Local energies for hard-core bosons on a graph of eight sites and eleven bonds

The bonds ⟨ij⟩ are 1–2, 2–3, 2–4, 2–5, 2–6, 2–7, 2–8, 5–6, 5–8, 6–7, 7–8. N bosons, at most one to a site, have H = Σ [V nᵢnⱼ − t(bᵢ†bⱼ + bⱼ†bᵢ)]. Enclose the lowest eigenvalue E₀ for
  (a) N = 4; t = 1; V = 2
  (b) N = 4; t = 1; V = 3 on 2–5, 2–6, 2–7, 2–8 and 1 elsewhere
  (c) N = 4; t = 2; V = 1

Bounds are rounded outwards (lower ones down, upper ones up). Percentages come from the rounded numbers as printed.

(a) No off-diagonal element is positive, so by Perron–Frobenius some ground state is nonnegative and has every symmetry. Up to the site permutations (5 6 7 8), (1 3), (1 4) and (5 7), the amplitudes (with their weights) are ψ₁ on 11110000 (1), ψ₂ on 11101000 (12), ψ₃ on 11001100 (12), ψ₄ on 11001010 (6), ψ₅ on 10111000 (4), ψ₆ on 10101100 (12), ψ₇ on 10101010 (6), ψ₈ on 10001110 (12), ψ₉ on 01001110 (4), ψ₁₀ on 00001111 (1). The weight w counts the configurations that share an amplitude. H is symmetric for the squared norm Σ wψ², and ⟨H⟩ = Σ wψ(Hψ)/Σ wψ². On the amplitudes, H acts as
  (Hψ)₁ = 6ψ₁ − 4ψ₅
  (Hψ)₂ = 4ψ₂ − ψ₅ − 2ψ₆ − ψ₇
  (Hψ)₃ = 8ψ₃ − 2ψ₄ − 2ψ₆ − 2ψ₈
  (Hψ)₄ = −4ψ₃ + 6ψ₄ − 2ψ₇ − 2ψ₈
  (Hψ)₅ = −ψ₁ − 3ψ₂ − 2ψ₅
  (Hψ)₆ = −2ψ₂ − 2ψ₃ + 2ψ₆ − 2ψ₇
  (Hψ)₇ = −2ψ₂ − 2ψ₄ − 4ψ₆
  (Hψ)₈ = −2ψ₃ − ψ₄ + 2ψ₈ − ψ₉
  (Hψ)₉ = −3ψ₈ + 8ψ₉ − ψ₁₀
  (Hψ)₁₀ = −4ψ₉ + 8ψ₁₀
The row sums are 2, 0, 2, −2, −6, −4, −8, −2, 4, 4, so E₀ ≥ −8 (Gershgorin).

For any positive ψ, the lowest level is a weighted average of the entry-by-entry ratios Hψ/ψ, as the overlap of ψ with that nonnegative ground state shows. So the least ratio is a lower bound (Barta), while ⟨H⟩ is an upper bound. ψ = (2, 2, 1, 2, 4, 3, 5, 1, 1, 1) gives Hψ = (−4, −7, −4, −4, −16, −10, −20, −3, 4, 4), with ratios of about −2, −3.5, −4, −2, −4, −3.33, −4, −3, 4, 4. The least gives E₀ ≥ −4, and ⟨H⟩ = (−8 − 168 − 48 − 48 − 256 − 360 − 600 − 36 + 16 + 4)/(4 + 48 + 12 + 24 + 64 + 108 + 150 + 12 + 4 + 1) = −1504/427 ≤ −3.5222.

ψ = (7, 7, 4, 6, 16, 10, 18, 3, 1, 1) gives Hψ = (−22, −26, −6, −22, −60, −38, −66, −9, −2, 4), with ratios of about −3.14, −3.71, −1.5, −3.67, −3.75, −3.8, −3.67, −3, −2, 4. The least gives E₀ ≥ −19/5 = −3.8, and ⟨H⟩ = (−154 − 2184 − 288 − 792 − 3840 − 4560 − 7128 − 324 − 8 + 4)/(49 + 588 + 192 + 216 + 1024 + 1200 + 1944 + 108 + 4 + 1) = −9637/2663 ≤ −3.6188.

Hence −3.8 ≤ E₀ ≤ −3.6188, a gap of 5.0% of the trial energy's depth below the best unsymmetrized configuration (at 0). Numerically (uncertified) E₀ ≈ −3.6456, so the lower bound has 85% of the slack.

(b) Now
  (Hψ)₁ = 3ψ₁ − 4ψ₅
  (Hψ)₂ = 3ψ₂ − ψ₅ − 2ψ₆ − ψ₇
  (Hψ)₃ = 8ψ₃ − 2ψ₄ − 2ψ₆ − 2ψ₈
  (Hψ)₄ = −4ψ₃ + 7ψ₄ − 2ψ₇ − 2ψ₈
  (Hψ)₅ = −ψ₁ − 3ψ₂ − 2ψ₅
  (Hψ)₆ = −2ψ₂ − 2ψ₃ + ψ₆ − 2ψ₇
  (Hψ)₇ = −2ψ₂ − 2ψ₄ − 4ψ₆
  (Hψ)₈ = −2ψ₃ − ψ₄ − ψ₉
  (Hψ)₉ = −3ψ₈ + 9ψ₉ − ψ₁₀
  (Hψ)₁₀ = −4ψ₉ + 4ψ₁₀
The row sums are −1, −1, 2, −1, −6, −5, −8, −4, 5, 0, so E₀ ≥ −8.

ψ = (3, 3, 2, 3, 5, 4, 6, 2, 1, 1) gives Hψ = (−11, −10, −2, −3, −22, −18, −28, −8, 2, 0), with ratios of about −3.67, −3.33, −1, −1, −4.4, −4.5, −4.67, −4, 2, 0. The least gives E₀ ≥ −14/3 ≥ −4.6667, and ⟨H⟩ = (−33 − 360 − 48 − 54 − 440 − 864 − 1008 − 192 + 8)/(9 + 108 + 48 + 54 + 100 + 192 + 216 + 48 + 4 + 1) = −997/260 ≤ −3.8346.

ψ = (11, 9, 4, 6, 18, 13, 20, 4, 1, 1) gives Hψ = (−39, −37, −14, −22, −74, −53, −82, −15, −4, 0), with ratios of about −3.55, −4.11, −3.5, −3.67, −4.11, −4.08, −4.1, −3.75, −4, 0. The least gives E₀ ≥ −37/9 ≥ −4.1112, and ⟨H⟩ = (−429 − 3996 − 672 − 792 − 5328 − 8268 − 9840 − 720 − 16)/(121 + 972 + 192 + 216 + 1296 + 2028 + 2400 + 192 + 4 + 1) ≤ −4.0502.

Hence −4.1112 ≤ E₀ ≤ −4.0502, a gap of 1.5% of the trial energy's depth below the best unsymmetrized configuration (at 0). Numerically E₀ ≈ −4.0548, so the lower bound has 92% of the slack.

(c) Now
  (Hψ)₁ = 3ψ₁ − 8ψ₅
  (Hψ)₂ = −ψ₂ − 2ψ₅ − 4ψ₆ − 2ψ₇
  (Hψ)₃ = 4ψ₃ − 4ψ₄ − 4ψ₆ − 4ψ₈
  (Hψ)₄ = −8ψ₃ + 3ψ₄ − 4ψ₇ − 4ψ₈
  (Hψ)₅ = −2ψ₁ − 6ψ₂ − 4ψ₅
  (Hψ)₆ = −4ψ₂ − 4ψ₃ + ψ₆ − 4ψ₇
  (Hψ)₇ = −4ψ₂ − 4ψ₄ − 8ψ₆
  (Hψ)₈ = −4ψ₃ − 2ψ₄ − 2ψ₈ − 2ψ₉
  (Hψ)₉ = −6ψ₈ + ψ₉ − 2ψ₁₀
  (Hψ)₁₀ = −8ψ₉ + 4ψ₁₀
The row sums are −5, −9, −8, −13, −12, −11, −16, −10, −7, −4, so E₀ ≥ −16.

ψ = (2, 3, 2, 3, 3, 3, 4, 2, 2, 1) gives Hψ = (−18, −29, −24, −31, −34, −33, −48, −22, −12, −12), with ratios of about −9, −9.67, −12, −10.33, −11.33, −11, −12, −11, −6, −12. The least gives E₀ ≥ −12, and ⟨H⟩ = (−36 − 1044 − 576 − 558 − 408 − 1188 − 1152 − 528 − 96 − 12)/(4 + 108 + 48 + 54 + 36 + 108 + 96 + 48 + 16 + 1) = −1866/173 ≤ −10.7861.

ψ = (7, 12, 10, 14, 12, 14, 20, 9, 5, 3) gives Hψ = (−75, −132, −108, −154, −134, −154, −216, −96, −55, −28), with ratios of about −10.71, −11, −10.8, −11, −11.17, −11, −10.8, −10.67, −11, −9.33. The least gives E₀ ≥ −67/6 ≥ −11.1667, and ⟨H⟩ = (−525 − 19008 − 12960 − 12936 − 6432 − 25872 − 25920 − 10368 − 1100 − 84)/(49 + 1728 + 1200 + 1176 + 576 + 2352 + 2400 + 972 + 100 + 9) ≤ −10.9074.

Hence −11.1667 ≤ E₀ ≤ −10.9074, a gap of 2.4% of the trial energy's depth below the best unsymmetrized configuration (at 0). Numerically E₀ ≈ −10.9104, so the lower bound has 99% of the slack.